An off-centre donor in a parabolic dot and a magnetic field

The confinement has ω_x = 1, ω_y = 1 and ω_z = 0.25, and B = 1 lies along z. In effective atomic units and without spin, H = ½(p + A)² + ½(x − 2)² + ½y² + 0.03125z² − 1/r, with A = (−½y, ½x, 0). Enclose E, the lowest level with even parity under z → −z, in the 3D continuum.

Bounds, including intermediate ones, are rounded outwards (lower ones down, upper ones up), and each ε up to which W ≥ 0 is proved is rounded down. Gaps and percentages come from the printed numbers.

Expanded, H = H₀ − 1/r with H₀ = ½p² + 0.625ρ² + 0.03125z² − 2x + ½L_z + 2, where ρ² = x² + y². Its normal modes have Ω⁴ − 3Ω² + 1 = 0, or Ω = 0.6180 and 1.618; Ω = 0.25 along z. So its spectrum in the sector starts at E₀ ≈ 1.243.

By the diamagnetic inequality, 0.335(p + A)² − 1/r ≥ −0.5/0.67. The rest of H is at least 0.6694, so E ≥ −0.0769. Giving 0.205p² to the attraction puts its level n = 1 at −0.5/0.41. Then H₀ − 0.205p² has Ω⁴ − 1.975Ω² + 0.23766 = 0, or Ω = 0.35878 and 1.3588; Ω = 0.19203 along z; and a classical minimum of −82/195, so it's at least 0.5342. Together, E ≥ −0.6854. From above, the trial function e^(−λr) with nℓ, m = 1s, 0 has ⟨H⟩ = 0.5λ² − λ + 2 + (41/32)/λ², and λ = 1.6 gives E ≤ 2.1805.

To prove E ≥ ε, show that H − ε has no negative eigenvalue. For a share t of the kinetic energy, write H − ε = [t(p² + λ²)/2 − 1/r] + W. The bracket is diagonal in the Sturmians, which are Coulomb functions with the common exponent λ and ⟨1/r⟩ = 1. Its entries are tλn − 1, with n = radial nodes + ℓ + 1, so only the first few are negative. If W ≥ 0, then W ≥ WP(PWP)⁻¹PW for any projector P (Aronszajn), and with P on a few Sturmians that leaves a finite matrix. For one function φ, with w = ⟨s, Wφ⟩ on each Sturmian s, the determinant changes sign, so that one negative eigenvalue is lifted, if ⟨φ, Wφ⟩ + Σw²/(tλn − 1) < 0. Sturmians left out of a table have w = 0.

Take t = 0.26, λ = 2.2 and ε = 0.24. Then H₀ − 0.13p² has Ω⁴ − 2.35Ω² + 0.455625 = 0, or Ω = 0.461769 and 1.46177; Ω = 0.215058 along z; and a classical minimum of −26/135, so it's at least 0.87670. That is at least ε + tλ²/2 = 0.8692, so W ≥ 0. For the single Sturmian φ with nℓ, m = 1s, 0, which L_z annihilates,
  Wφ = [1.628/r − 0.66 + 0.625ρ² + 0.03125z² − 2x]φ.
The table has each operator's element between s and φ at λ = 1. By scaling, w is their sum with the weights −0.66/2.2 = −0.3, 0.625/2.2³ ≈ 0.058696, 0.03125/2.2³ ≈ 0.0029348 and −2/2.2² ≈ −0.41322, plus 1.628 for s = φ.
s (nℓ, m) | overlap | ρ² | z² | x | w | tλn − 1 | w²/(tλn − 1)
1s, 0 | 1 | 2 | 1 | 0 | 1.448 | −0.428 | −4.899
2s, 0 | −√2/2 | −3√2 | −3√2/2 | 0 | −0.04312 | 0.144 | 0.013
2p, 1 | 0 | 0 | 0 | −1 | 0.4132 | 0.144 | 1.186
2p, −1 | 0 | 0 | 0 | 1 | −0.4132 | 0.144 | 1.186
3s, 0 | 0 | 2√3 | √3 | 0 | 0.2084 | 0.716 | 0.06066
3p, 1 | 0 | 0 | 0 | 1/2 | −0.2066 | 0.716 | 0.05961
3p, −1 | 0 | 0 | 0 | −1/2 | 0.2066 | 0.716 | 0.05961
3d, 0 | 0 | −√6 | √6 | 0 | −0.1366 | 0.716 | 0.02606
4s, 0 | 0 | −1 | −1/2 | 0 | −0.06016 | 1.288 | 0.0028
4d, 0 | 0 | 1 | −1 | 0 | 0.05576 | 1.288 | 0.0024
The last column and ⟨φ, Wφ⟩ = 1.448 add up to −0.85 < 0. That lifts the bracket's only negative entry, so E ≥ 0.24.

Now P takes all Sturmians with n ≤ N. The upper bound is Rayleigh–Ritz's in the same shells, with its own λ, and both are checked in interval arithmetic.
N | functions | λ | t | lower | upper | gap/binding | seconds, given λ
1 | 1 | 2.3 | 0.24 | 0.27 | 2.2 | 4.0 | 0.01
2 | 4 | 2.1 | 0.192 | 0.55 | 1.38 | 1.7 | 0.02
3 | 10 | 2.5 | 0.132 | 0.665 | 1.10 | 0.90 | 0.03
5 | 35 | 3 | 0.089 | 0.733 | 0.87 | 0.28 | 0.02
7 | 84 | 3 | 0.086 | 0.7526 | 0.788 | 0.073 | 0.04
10 | 220 | 3 | 0.085 | 0.7578 | 0.7615 | 0.0076 | 0.2
14 | 560 | 4 | 0.05283 | 0.75881 | 0.75894 | 2.7e-4 | 5
With E₀ ≈ 1.243034, the binding energy obeys 0.48409 ≤ E₀ − E ≤ 0.48423, and relative gaps use its lower end. The earlier lower bounds fall short of the best upper one by 173% (diamagnetic inequality), 298% (shared kinetic energy) and 107% (one-function projection). For a host like InP (mass 0.08, permittivity 12.5) the energy unit is 13.9 meV, so this level lies about 6.73 meV below E₀ at 9.63 T.

Perturbation theory from −1/2 adds 3.28125 at first order, and −5.882 (ℓ = 0), −9 (ℓ = 1) and −1805/1536 (ℓ = 2) at second order. Its total, −13.3, is below the best lower bound by 2900% of the binding energy.

Keeping only the lowest angular momenta, at N = 10 and the same λ, with t searched afresh:
max ℓ | its weight in ψ at N = 14 (uncertified) | lower | upper
0 | 0.2155 | 0.19 | 2.2
1 | 0.3155 | 0.55 | 1.32
2 | 0.2211 | 0.683 | 1.03
3 | 0.1301 | 0.730 | 0.91
4 | 0.0675 | 0.747 | 0.832

At N = 10 and λ = 3, a small t leaves more Sturmians with tλn < 1, and a large t makes W ≥ 0 fail sooner:
t | 1/(tλ) | W ≥ 0 is proved up to ε = | lower
0.009 | 37.0 | 1.1923 | none found
0.02 | 16.7 | 1.1302 | none found
0.05 | 6.67 | 0.9598 | 0.716
0.085 | 3.92 | 0.7589 | 0.7578
0.17 | 1.96 | 0.2595 | 0.259

The best Ritz function's moments (uncertified), with the first trial's in brackets, are ⟨1/r⟩ ≈ 0.552 (1.60), ⟨x²⟩ ≈ 3.49 (0.391), ⟨y²⟩ ≈ 0.414 (0.391), ⟨z²⟩ ≈ 1.28 (0.391), ⟨x⟩ ≈ 1.73 (0) and ⟨L_z⟩ ≈ −1.50 (0).

Other levels, bounded the same way:
sector | level | lower | upper | level − E ≥ | ≤
odd in z | 1 | 1.1394 | 1.1433 | 0.3804 | 0.3845

Varying a factor on the confining frequencies:
factor | E₀ | binding at least | at most
0.3 | 0.6206 | 0.74635 | 0.74636
0.7 | 0.9477 | 0.52785 | 0.52801
1 | 1.243 | 0.48409 | 0.48423
1.4 | 1.662 | 0.4724 | 0.4743